Bounds on the lowest ²Σ⁺ and ⁴Π levels of CH₂⁵⁺ (line, R = 0.6 bohr)

Three electrons move in the continuum around fixed nuclei: C, H(1) and H(2) lie on a line in that order, with spacing R, where R = 0.6. In atomic units Ĥ = h₁ + h₂ + h₃ + 1/r₁₂ + 1/r₁₃ + 1/r₂₃, with h = −∇²/2 − 6/r_C − 1/r_H(1) − 1/r_H(2). Energies omit the nuclear repulsion, 1/0.6 + 6/0.6 + 6/1.2 ≈ 16.667. The point group is C∞v, of whose rotations about the z axis only multiples of 45° are used to sort the states. In each of the sectors ²Σ⁺ (totally symmetric) and ⁴Π (transforming like x), the levels are E₀ ≤ E₁ ≤ …, with each multiplet counted once. Enclose E₀.

Bounds are rounded outwards (lower ones and ρ down, upper ones up). Percentage gaps come from the printed numbers.

The simplest bound unites the centres. With the hydrogen-like g_A = −∇²/2 − 8/r_A, h = (3/4)g_C + (1/8)g_H(1) + (1/8)g_H(2), so dropping the repulsion and filling each g's shells gives at least −72 for doublets (1s² 2s) and −48 for quartets (1s 2s 2p). The states of h below −1.58 are counted by the eigenvalues above 1 of its Birman–Schwinger kernel. Expanding that in 1950 Sturmians, with a bound on the rest, shows that eigenvalue number 31 is at most 0.936, so there are only 30: 10×σ + 6×π + 3×δ + φ. Gaussian orbitals |i⟩ approximate those, and 6×σ + 3×π + δ more allow for correlation. Bounds on their residuals prove h ≥ Σ eᵢ|i⟩⟨i| − 1.58(1 − P), where P projects on all 44. These are the main ones used below, with their radius about the centre of charge, their mean inverse distance from each kind of centre (which shows where they sit) and their e:

orbital | √⟨r²⟩ | ⟨1/r_C⟩ | ⟨1/r_H(1)⟩ | ⟨1/r_H(2)⟩ | e
1σ | 0.359 | 5.99 | 1.70 | 0.84 | −20.521
2σ | 0.739 | 1.66 | 2.39 | 1.51 | −7.931
1π | 0.841 | 1.61 | 1.26 | 0.81 | −6.469
3σ | 1.07 | 1.59 | 0.92 | 0.61 | −5.974
4σ | 1.3 | 1.02 | 1.14 | 1.55 | −4.154
2π | 1.5 | 0.85 | 0.90 | 0.86 | −3.549
5σ | 1.7 | 0.80 | 0.96 | 0.72 | −3.491
1δ | 1.5 | 0.79 | 0.75 | 0.62 | −3.260
3π | 1.9 | 0.76 | 0.66 | 0.51 | −3.082
1φ | 2.5 | 0.47 | 0.47 | 0.43 | −1.929

Without repulsion a configuration has its bare energy, the sum of its e. Bazley's projection restores part of the repulsion: by Cauchy–Schwarz, 1/r₁₂ is at least the operator that is (Q r₁₂ Q)⁻¹ on a set Q of orbital pairs and 0 elsewhere. One use of it is to split Ĥ into pairs, as half the sum of hᵢ + hⱼ + 2/rᵢⱼ. Each term is then above −25.919 (³Σ⁺) as a triplet and −34.538 (¹Σ⁺) as a singlet. That gives (3/4)(−25.919 − 34.538) ≥ −45.343 for doublets, which have on average 3/2 pairs of each kind, and (3/2)(−25.919) ≥ −38.879 for quartets, whose three pairs are all triplets. With the three projected repulsions kept together, a state with an electron outside P is only known to lie above the other two electrons' bound plus that electron's −1.58. That is a ceiling on the bounds, at −37.690 − 1.58 = −39.270 for doublets and −27.138 − 1.58 = −28.718 for quartets. With all pairs in Q, the sectors with the lowest bounds are:

sector | lowest configuration | bare | configurations | E₀ ≥
²Σ⁺ | (1σ)² 2σ | −20.521 − 20.521 − 7.931 = −48.973 | 3328 | −43.011
²Π | (1σ)² 1π | −20.521 − 20.521 − 6.469 = −47.511 | 4741 | −41.519
²Δ | (1σ)² 1δ | −20.521 − 20.521 − 3.260 = −44.302 | 3508 | −39.570
²Φ | (1σ)² 1φ | −20.521 − 20.521 − 1.929 = −42.971 | 2349 | ceiling
⁴Π | 1σ 2σ 1π | −20.521 − 7.931 − 6.469 = −34.921 | 2245 | −31.329
⁴Σ⁺ | 1σ 2σ 3σ | −20.521 − 7.931 − 5.974 = −34.426 | 1412 | −31.153
⁴Σ⁻ | 1σ (1π)² | −20.521 − 6.469 − 6.469 = −33.459 | 1076 | −29.821
⁴Δ | 1σ 2σ 1δ | −20.521 − 7.931 − 3.260 = −31.712 | 1628 | −29.069
⁴Φ | 1σ 2σ 1φ | −20.521 − 7.931 − 1.929 = −30.381 | 1085 | ceiling

The next bare energies in ²Σ⁺ are (1σ)² 3σ at −47.016, (1σ)² 4σ at −45.196 and (1σ)² 5σ at −44.533. The next bare energies in ⁴Π are 1σ 1π 3σ at −32.964, 1σ 2σ 2π at −32.001 and 1σ 2σ 3π at −31.534. With Q limited to pairs of the lowest orbitals (52 s in all), the ceiling and the first two levels' bounds are:

orbitals | ²Σ⁺ ceiling | E₀ ≥ | E₁ ≥ | ⁴Π ceiling | E₀ ≥ | E₁ ≥
2 | −39.840 | −44.235 | −43.817 | −28.869 | −33.759 | −32.966
4 | −39.832 | −44.227 | −43.807 | −28.869 | −31.768 | −31.664
5 | −39.780 | −43.749 | −42.355 | −28.859 | −31.651 | −30.829
8 | −39.766 | −43.682 | −41.985 | −28.822 | −31.599 | −30.325
13 | −39.756 | −43.650 | −41.968 | −28.811 | −31.543 | −29.856
18 | −39.739 | −43.620 | −41.908 | −28.801 | −31.532 | −29.820
30 | −39.730 | −43.604 | −41.883 | −28.797 | −31.512 | −29.794
37 | −39.636 | −43.448 | −41.725 | −28.758 | −31.420 | −29.701
44 | −39.270 | −43.011 | −41.294 | −28.718 | −31.329 | −29.612

For a normalized ψ of K symmetrized correlated Gaussians, λ = ⟨Ĥ⟩ is an upper bound and r = (Ĥ − λ)ψ is the residual. If λ < ρ ≤ E₁, then (Ĥ − E₀)(Ĥ − ρ) ≥ 0, which gives Temple's E₀ ≥ λ − ‖r‖²/(ρ − λ). Even with half its kinetic energy, h is certified to stay above −40. So with T the electrons' kinetic energy and any s > 0, Ĥ + c ≥ (T + s)/2 for c = 120 + s/2. Dividing the product by Ĥ + c discounts the residual's short wavelengths, and gives the weighted bound E₀ ≥ λ − μ(ρ + c)/(ρ − λ) for a certified μ ≥ 2⟨r|(T + s)⁻¹|r⟩. Both norms are rounded up far enough to cover the rounding of λ.

²Σ⁺ has ρ = −41.3, s = 20 and c = 130:

K | λ | ‖r‖² | μ | Temple's bound | weighted bound | seconds
4 | −42.214 | 442 | 0.715 | −525.9 | −111.602 | 0.2
8 | −42.508 | 235 | 0.284 | −237.1 | −63.362 | 0.3
16 | −42.646 | 229 | 0.155 | −212.8 | −52.861 | 0.9
32 | −42.711 | 139 | 0.0457 | −141.3 | −45.584 | 3.6
64 | −42.730 | 63.2 | 0.0114 | −87.0 | −43.438 | 10
128 | −42.734 | 31.2 | 0.00205 | −64.5 | −42.861 | 38
256 | −42.7349 | 16.4 | 0.000393 | −54.2 | −42.7592 | 150

In the last row ρ − λ = 1.4349, so the weighted bound subtracts 0.000393·88.7/1.4349 ≤ 0.0243.

⁴Π has ρ = −29.612, s = 50 and c = 145 (its Gaussians also reach ⁴Φ, which Bazley's bound puts above −28.718):

K | λ | ‖r‖² | μ | Temple's bound | weighted bound | seconds
2 | −30.167 | 390 | 1.15 | −732.9 | −269.260 | 0.2
4 | −30.741 | 290 | 0.453 | −287.7 | −77.040 | 0.5
8 | −31.054 | 210 | 0.247 | −176.7 | −50.819 | 1.2
16 | −31.195 | 152 | 0.115 | −127.3 | −39.578 | 2.8
32 | −31.265 | 88.4 | 0.0367 | −84.8 | −33.827 | 6.3
64 | −31.285 | 45.7 | 0.0109 | −58.7 | −32.037 | 18
128 | −31.290 | 26.7 | 0.00274 | −47.3 | −31.479 | 75

In the last row ρ − λ = 1.678, so the weighted bound subtracts 0.00274·115.388/1.678 ≤ 0.189.

Here are the lower bounds together. In brackets is each one's gap to the best upper bound, relative to the ionization energy (the ion's ground energy, from a separate trial function, less this level's upper bound: −37.447 + 42.734 = 5.287 for ²Σ⁺) and the mean electron repulsion (3.380 for ⁴Π).

method | ²Σ⁺ | ⁴Π
united centres | −72 (554%) | −48 (494%)
bare | −48.973 (118%) | −34.921 (107%)
pairs | −45.343 (49%) | −38.879 (225%)
Bazley, 44 orbitals | −43.011 (5.2%) | −31.329 (1.2%)
Temple | −54.2 (217%) | −47.3 (474%)
weighted | −42.7592 (0.46%) | −31.479 (5.6%)
E₀ ∈ | [−42.7592, −42.7349] | [−31.329, −31.290]

⁴Π − ²Σ⁺ is in [11.4059, 11.4692], and the first row whose bound on ⁴Π proves that order is "bare". Adding at least 16.666 for the centres puts ²Σ⁺ above −26.094, at least 6.753 above separated ground-state C⁴⁺ + H + H⁺ (at most −(6 − 5/16)² − 1/2 ≤ −32.847, by a screened 1s² trial function). Adding at least 16.666 for the centres puts ⁴Π above −14.663, at least 4.337 above separated ground-state C⁵⁺ + H + H (−18 − 1/2 − 1/2 = −19). The lowest doublet is ²Σ⁺, as the same methods give ²Π ≥ −41.519, ²Δ ≥ −39.570 and at least −39.270 in every other sector. The lowest quartet is ⁴Π, as the same methods give ⁴Σ⁺ ≥ −31.153, ⁴Σ⁻ ≥ −29.821, ⁴Δ ≥ −29.069 and at least −28.718 in every other sector. The last trial functions have these means, which are not bounds (Σ runs over the electrons or their pairs, and equivalent centres are averaged):

state | kinetic energy | r₁₂ | Σ1/rᵢⱼ | Σ1/r_C | Σ1/r_H(1) | Σ1/r_H(2)
²Σ⁺ | 36.447 | 0.806 | 5.832 | 12.702 | 5.462 | 3.343
⁴Π | 26.248 | 1.08 | 3.380 | 8.783 | 5.009 | 3.214